Glauber dynamics of the hard-core gas on the dice lattice

Every site of the dice lattice (each hub site has 6 neighbours; each rim site has 3 neighbours) has a particle (●) or none (○). A configuration's weight has a factor 0 per bond with both ends occupied, 1/3 per particle on hub sites and 1/4 per particle on rim sites. At rate 1 each site is redrawn given the rest. Bound the generator's least nonzero decay rate Δ, for all large periodic systems whose sides are multiples of 6 cells.

All bounds and ranges are rounded outwards (lower limits down, upper ones up). The percentage width comes from the printed bounds.

Dobrushin's bound. A one-site difference between two coupled copies heals at rate 1. It spreads to a neighbour no faster than its influence, the total variation by which it changes that neighbour's law. So Δ ≥ 1 − Σ influence. Throughout, outside neighbours are treated as independent, even if shared or adjacent, which only adds cases. A site's law, as one neighbour (the partner) changes, with one row for each value of its odds:
other neighbours | odds ●:○ without the partner | P(●) if the partner is ●, ○ | influence
hub site:
●●●●● | 0:1 | 0, 0 | 0
○○○○○ | 1:3 | 0, 1/4 | 1/4
rim site:
●● | 0:1 | 0, 0 | 0
○○ | 1:4 | 0, 1/5 | 1/5
Here weighting hub and rim sites 19:15 multiplies each term by the neighbour's weight over the site's, and 1 − max((90/19)·1/5, (19/5)·1/4) gives Δ ≥ 1/20.

Pairs. Minus the generator is a sum H of projectors hₓ = 1 − (conditional average over site x), which commute unless adjacent, so H² ≥ H + Σ{h,h′} over bonds. Also {h,h′} ≥ −c(th + h′/t) for any t > 0, with c the two sites' maximal correlation given the rest. The largest distinct values:
their odds without each other | joint weights | c²
1:3, 1:4 | [[0,4], [3,12]] | 12²/(4·15·3·16) = 1/20
So c ≤ 0.2237. Then weighting hub and rim sites 17:12 multiplies each term by the neighbour's weight over the site's, and 1 − max((72/17)·0.2237, (17/4)·0.2237) gives Δ ≥ 0.0492.

Clusters. A semidefinite program shares the products in H² among the bonds and the connected sets of k sites, so that each set's Σb{h,h′} + Σah is ≥ 0 for every boundary. Then Δ ≥ 1 − Σa, summed over the sets that contain a site.
k | shapes | boundary cases | Δ ≥ (each a constant) | Δ ≥ (each a depends on the neighbours) | unknowns in the latter | seconds
2 | 1 | 3 | 0.0513 | 0.0513 | 2 | 0.02
3 | 2 | 13 | 0.161 | 0.161 | 10 | 0.03
4 | 4 | 37 | 0.244 | 0.244 | 25 | 0.09
5 | 7 | 120 | 0.287 | 0.287 | 68 | 0.5
Without the positive products of non-neighbours, k = 5 gives 0.109.

Upper bound. Δ ≤ ⟨H²⟩/⟨H⟩ for any test function. Take Σεₓuₓ, with u = 1, 0 on ●, ○ and ε alternating in sign, of size 3:2 on hub and rim sites. With dₓ = hₓuₓ, the ratio is 1 + 2Σ_bonds Re(ε*ε′)⟨dd′⟩/Σ_sites |ε|²⟨d²⟩. Each average lies between its extremes over all boundary conditions of a surrounding patch:
patch | ⟨d²⟩ hub | ⟨d²⟩ rim | ⟨dd′⟩ | Δ ≤
9 sites (0.03 s) | 0.06 to 0.17 | 0.076 to 0.161 | 0.0079 to 0.0316 | 0.799
14 sites (0.05 s) | 0.0602 to 0.096 | 0.076 to 0.135 | 0.0079 to 0.0167 | 0.708
20 sites (0.7 s) | 0.0602 to 0.096 | 0.093 to 0.124 | 0.0079 to 0.0134 | 0.694
Per cell, the last is 1 + (−72·0.0079)/(9·0.096 + 8·0.124). So 0.287 ≤ Δ ≤ 0.694, a width of 59% of the upper bound.